The ground-state spin of Mn₇Cr as a centred wheel with 7 spokes

Sites 1…7 are Mn²⁺ (s = 5/2); site 8 is Cr³⁺ (s = 3/2). H = Σ J Sᵢ·Sⱼ over 14 bonds (model values, cm⁻¹):
J = 12 on 1–8, 2–8, 3–8, 4–8, 5–8, 6–8, 7–8
J = 4 on 1–2, 1–7, 2–3, 3–4, 4–5, 5–6, 6–7
Without diagonalizing, which total spin from 0 to 19 has the least energy E(S)? M is the total Sᶻ.

Bounds are rounded outwards (lower ones down, upper ones up). Differences and the percentage come from the printed bounds.

Lieb–Mattis fails on the loop 1–2–8–1, with its 3 antiferromagnetic bonds. A best collinear state turns 2, 3, 5, 7 down and frustrates 1–8, 2–3, 4–8, 6–8, for an energy −490 + 2×160 = −170 and |M| = 1.

S(A) sums the spins on the sites A, and a ⊗ b → c gives the sizes of two spins and of their sum. In a coupled state Sᵢ acts as gᵢS(A) (projection theorem), with g = 1 at first. Joining A to B adds the energy K times the product S(A)·S(B), where K = Σ J gᵢgⱼ over the bonds between them:
  Align S(1,4,6) to 15/2: g = 1/3.
  Align S(2,5,7) to 15/2: g = 1/3.
  S(1,4,6) with S(2,5,7), 15/2 ⊗ 15/2 → 6: product (42 − 63.75 − 63.75)/2 = −42.75, K = 5×4×(1/3)×(1/3) = 20/9, energy −95; g scales by 1/2 and 1/2.
  S(1,2,4,5,6,7) with S₃, 6 ⊗ 5/2 → 17/2: product (80.75 − 42 − 8.75)/2 = 15, K = 2×4×(1/6) = 4/3, energy 20; g scales by (42 + 15)/80.75 = 12/17 and 5/17.
  S(1…7) with S₈, 17/2 ⊗ 3/2 → 7: product (56 − 80.75 − 3.75)/2 = −14.25, K = 6×12×(2/17) + 12×(5/17) = 12, energy −171.
So min E ≤ −95 + 20 − 171 = −246, with S = 7. A matrix-product state certifies E(6) ≤ −266.35. Any sector with a lower bound above that is out.

Split H − 35.5M into solvable pieces, whose minima add up to a lower bound. M′ is a piece's own M:
  2.5 S₁·S₂ − 12.5M′ is least at 5/2 ⊗ 5/2 → 4: 2.5×1.25 − 12.5×4 = −46.875; likewise S₁·S₇, S₂·S₃, S₃·S₄, S₄·S₅, S₅·S₆ and S₆·S₇
  9 S₈·S(1…7) is least at 3/2 ⊗ 35/2 → 16: 9×(−27.75) = −249.75
  0.75 S(1,2,8)² − 5.25M′ is least at spin 5/2: 0.75×8.75 − 5.25×(5/2) = −6.5625; likewise S(1,7,8)², S(2,3,8)², S(3,4,8)², S(4,5,8)², S(5,6,8)² and S(6,7,8)²
Bonds in several pieces get their full J: 2.5 + 1.5 = 4 on 1–2; 9 + 2×1.5 = 12 on 1–8 (and bonds equivalent by symmetry). The pieces' fields total 2×12.5 + 2×5.25 = 35.5 on 1…7; 7×5.25 = 36.75 on 8. The field in excess on single spins costs at most 1.25×(3/2) = 1.875. Subtract the squares' s(s+1) terms, 111.5625. The sum is −7×46.875 − 249.75 − 7×6.5625 − 1.875 − 111.5625 = −737.25, so at M = S, E(S) ≥ −737.25 + 35.5S. That reaches −266.35 at S ≈ 13.26, and excludes S ≥ 14.

A moment bound minimizes ⟨H⟩ requiring only ⟨O†O⟩ ≥ 0 for spin polynomials O of a given degree (at degree 3, scalars and vectors on connected sites), and that S² acts as S(S+1) in the moments used. Optimality adds two facts about a sector's lowest state: ⟨[H, Sᵢ·Sⱼ×Sₖ]⟩ = 0, and ⟨[O, [H, O]]⟩ ≥ 0 for O = Σ c Sᵢ·Sⱼ. Certified bounds on E(S) (costs are for S = 6), with a dash where one wasn't run:
S | multiplets | degree 1 (4 moments, <0.1 s) ≥ | degree 2 (44, <0.1 s) ≥ | + optimality (44, <0.1 s) ≥ | + degree 3 (227, 0.5 s) ≥ | trial ≤
0 | 1974 | −261.67 | – | – | – | –
1 | 5690 | −286.41 | −244.49 | – | – | –
2 | 8750 | −301.77 | −255.11 | – | – | –
3 | 10,850 | −314.56 | −263.38 | – | – | –
4 | 11,851 | −325.05 | −269.22 | −268.21 | −264.95 | –
5 | 11,789 | −333.32 | −272.57 | −271.32 | −268.11 | −265.51
6 | 10,850 | −339.38 | −273.43 | −272.18 | −269.06 | −266.35
7 | 9310 | −343.25 | −271.99 | −270.77 | −267.80 | −265.04
8 | 7475 | −344.94 | −268.26 | −267.12 | −264.34 | –
9 | 5621 | −344.45 | −262.27 | – | – | –
10 | 3955 | −341.78 | −254.04 | – | – | –
11 | 2597 | −336.93 | −243.57 | – | – | –
12 | 1583 | −329.91 | −230.88 | – | – | –
13 | 889 | −320.71 | −215.96 | – | – | –
The spins not listed are already excluded.

Degree 1 removes S = 0; degree 2 removes S = 1, 2, 3 and 9 to 13; optimality removes none; degree 3 removes S = 4 and 8. E(6) is enclosed to 2.71 cm⁻¹ (1.0% of 266.35). The bounds don't decide among S = 5, 6 and 7. The trial energy for S = 5 is 0.84 cm⁻¹ above that for 6, and E(5) is enclosed to 2.6. The collinear 1 is ruled out.

Uncertified mean ⟨Sᶻᵢ⟩ at M = S = 6 in the last relaxation (trial state in brackets): 1.04 (1.04) on {1…7}, −1.29 (−1.29) on {8}. Over all sites they add up to M, apart from rounding.